The hyperfine ground state of a trapped electron with 34 nuclei

A spin 1/2, S₁, has H = Σ A S₁·I (model values, MHz) with 6 × ¹⁹F (I = 1/2, A = 24), 8 × ³⁹K (I = 3/2, A = 12), 8 × ¹⁹F (I = 1/2, A = 4) and 12 × ¹⁹F (I = 1/2, A = 3). Bound the lowest energy E₀.

Bounds are rounded outwards (lower ones down, upper ones up), term by term in the sums for δ. Errors come from the printed bounds.

E₀ is at least the sum of the minima of H's parts, and for spins a ≤ b a dot product lies between −a(b+1) and ab. Nucleus by nucleus, E₀ ≥ −6×24×(1/2)×(1/2 + 1) − 8×12×(1/2)×(3/2 + 1) − 8×4×(1/2)×(1/2 + 1) − 12×3×(1/2)×(1/2 + 1) = −279.

Call the groups' total spins S₂ to S₅. A star of bonds has no sign problem, so by Perron–Frobenius the ground state has each at its largest size, K = 6×1/2 = 3 for S₂, 8×3/2 = 12 for S₃, 8×1/2 = 4 for S₄ and 12×1/2 = 6 for S₅. Lieb–Mattis gives its total spin, S = |3 + 12 + 4 + 6 − 1/2| = 49/2. The collinear state gives E₀ ≤ −(1/2)×(24×3 + 12×12 + 4×4 + 3×6) = −125, and group by group E₀ ≥ −24×(1/2)×(3 + 1) − 12×(1/2)×(12 + 1) − 4×(1/2)×(4 + 1) − 3×(1/2)×(6 + 1) = −146.5.

Slice the couplings into nested layers, each with one coupling to a sum of spins S(…):
  12 S₁·S₂ ≥ −12×(1/2)×(3 + 1) = −24
  8 S₁·S(2,3) ≥ −8×(1/2)×(15 + 1) = −64
  S₁·S(2,3,4) ≥ −1×(1/2)×(19 + 1) = −10
  3 S₁·S(2,3,4,5) ≥ −3×(1/2)×(25 + 1) = −39
So E₀ ≥ −137.

For spin 1/2 and A > 0 the ground state has every group up and the central spin down, mixed with single flip-flops. Its energy is −ΣAK/2 − δ, where the secular equation reads δ = Σ A²K/(2ΣAK + 2δ − A). Here 2ΣAK = 500 and A²K = 24²×3 = 1728, 12²×12 = 1728, 4²×4 = 64, 3²×6 = 54. The right side falls with δ, so upper and lower bounds alternate, starting from half the largest A:
  δ ≤ 12 gives δ ≥ 1728/500 + 1728/512 + 64/520 + 54/521 ≥ 3.456 + 3.375 + 0.123 + 0.103 = 7.057
  δ ≥ 7.057 gives δ ≤ 1728/490.114 + 1728/502.114 + 64/510.114 + 54/511.114 ≤ 3.526 + 3.442 + 0.126 + 0.106 = 7.2
  δ ≤ 7.2 gives δ ≥ 1728/490.4 + 1728/502.4 + 64/510.4 + 54/511.4 ≥ 3.5236 + 3.4394 + 0.1253 + 0.1055 = 7.1938
  δ ≥ 7.1938 gives δ ≤ 1728/490.3876 + 1728/502.3876 + 64/510.3876 + 54/511.3876 ≤ 3.5238 + 3.4396 + 0.1254 + 0.1056 = 7.1944
So E₀ ≥ −(500/4 + 7.1944) = −132.1944, and E₀ ≤ −132.1938.

From above, couple spins of sizes a and b to c (a ⊗ b → c), step by step. In a coupled state Sᵢ acts as gᵢS(X) (projection theorem), with g = 1 at first. Joining X to Y adds the energy G times the product S(X)·S(Y), where G = Σ A gᵢgⱼ over the bonds between them:
  Align S(2,3) to 15: g = 1/5 for spin 3 and 4/5 for spin 12.
  Align S(4,5) to 10: g = 2/5 for spin 4 and 3/5 for spin 6.
  S₁ with S(2,3), 1/2 ⊗ 15 → 29/2: product (224.75 − 0.75 − 240)/2 = −8, G = 24×(1/5) + 12×(4/5) = 14.4, energy −115.2; g scales by (0.75 − 8)/224.75 = −1/31 and 32/31.
  S(1,2,3) with S(4,5), 29/2 ⊗ 10 → 49/2: product (624.75 − 224.75 − 110)/2 = 145, G = 4×(−1/31)×(2/5) + 3×(−1/31)×(3/5) = −17/155, energy −493/31.
So E₀ ≤ −115.2 − 493/31 < −131.10, with S = 49/2.

Diagonalizing 5 states certifies −132.1943 ≤ E₀ ≤ −132.1942 MHz. Measured from the upper end, and relative to the 7.1942 that it gains below the collinear state, the errors are 2041% for nuclei, 199% for groups, 67% for layers, <0.01% for δ's lower bound on E₀ and 15% for the coupled state. At total Sᶻ = 49/2, ⟨Sᶻ⟩ ≈ −0.472 for S₁, 2.986 for S₂, 11.987 for S₃, 4.000 for S₄ and 6.000 for S₅, which add up to it apart from rounding.